Random isotopes in a harmonic chain with third neighbours: the zero-point energy

Atoms of mass 1 on the infinite chain with third neighbours (short bonds join i to i + 1, and long bonds i to i + 3) have one displacement x each. A site has 2 short bonds and 2 long bonds. A bond costs ½K(x_i − x_j)², with K = 10 (short) and 1 (long), and each site has a tether 5x². Independently, with probability 1/2, each atom has its mass multiplied by 1/2.
Bound the quantum ground-state energy per atom, e, with ħ = 1.

Bounds and ranges, including those in percent, are rounded outwards (lower ends down, upper ends up). Gaps and other percentages come from the printed bounds.

Let ξ = 1 or 2 be the factor on an atom's inverse mass, so that ξ_k = ⟨ξᵏ⟩ = 3/2, 5/2, 9/2, 17/2. With D the force-constant matrix in mass-weighted coordinates, e = ½ tr √D per atom. This is 2.749182 to 2.749183 if every ξ = 1, and 3.887930 to 3.887931 if every ξ = 2. It is jointly concave in the ξ's and, as a trace norm, jointly convex in their square roots. By Jensen's inequality, the uniform crystal with ξ = 3/2 gives e ≤ 3.3671, and that with ξ = 1.457 ≤ ⟨√ξ⟩² gives e ≥ 3.3184. The latter is also the energy of two pure domains, up to rounding.

At most μ₀ = 1 mode per atom can have ω > 0. The moments μ_k = tr Dᵏ per atom are sums over closed walks on the atoms. Staying has the weight 32/m, and stepping along a bond −K/m. Using one atom j times brings a factor ξ_j:
μ₁ = 32ξ₁ = 48
μ₂ = 1024ξ₂ + 202ξ₁² = 6029/2
μ₃ = 32768ξ₃ + 19392ξ₁ξ₂ = 220176
μ₄ = 1048576ξ₄ + 827392ξ₁ξ₃ + 433698ξ₂² + 41604ξ₁²ξ₂ + 8800ξ₁⁴ = 17486977

Now 2e sums ω over the modes, and μ_k sums ω²ᵏ. By Hölder's inequality, e ≤ ½√(μ₀μ₁) ≤ 3.4642 and e ≥ ½√(μ₁³/μ₂) ≥ 3.0284. Polynomials that are nonnegative for ω ≥ 0 and have no odd power beyond ω, summed over the modes, do better:
(ω − 5)²(ω − 9)²(ω² + 28ω + 241) = ω⁶ − 257ω⁴ + 35671ω² − 246960ω + 488025 ≥ 0, so 493920e ≤ 488025μ₀ + 35671μ₁ − 257μ₂ + μ₃, or e ≤ 3.3319.
ω(ω − 6)²(ω − 9)²(31ω³ + 930ω² + 9999ω + 40500) = 31ω⁸ − 7578ω⁶ + 698463ω⁴ − 36452916ω² + 118098000ω ≥ 0, so 236196000e ≥ 36452916μ₁ − 698463μ₂ + 7578μ₃ − 31μ₄, or e ≥ 3.2626.

Such polynomials with n double roots need the moments up to μ_2n, and the best roots are Gauss nodes. The moments are exact, from an expansion in the fluctuations of ξ with the listed number of terms.
n | μ_2n/μ_(2n−1) | terms | e ≥ | e ≤ | gap/upper bound | seconds from n − 1 to n
2 | 79.4 | 362 | 3.2648 | 3.3318 | 2.0% | 0.004
3 | 86.4 | 1830 | 3.3069 | 3.3218 | 0.45% | 0.008
4 | 90.1 | 8228 | 3.3172 | 3.3204 | 0.096% | 0.02
5 | 92.5 | 33136 | 3.31935 | 3.32011 | 0.023% | 0.08
6 | 94.2 | 130284 | 3.319899 | 3.320062 | 0.0049% | 0.3
8 | 96.5 | 1782764 | 3.320042 | 3.320053 | 0.00033% | 6
In all, 3.320042 ≤ e ≤ 3.320053.

The random mixture lies 0.044% to 0.046% above two pure domains, so zero-point motion strictly favours demixing. At other probabilities, with n = 7:
probability | μ₁ | μ₂ | e ≥ | e ≤ | excess over domains
0.1 | 35.2 | 1575.62 | 2.863551 | 2.863594 | 0.017% to 0.019%
0.25 | 40 | 2107.625 | 3.034943 | 3.034988 | 0.035% to 0.037%
0.75 | 56 | 3946.625 | 3.604348 | 3.604373 | 0.030% to 0.032%
0.9 | 60.8 | 4518.02 | 3.774587 | 3.774600 | 0.014% to 0.015%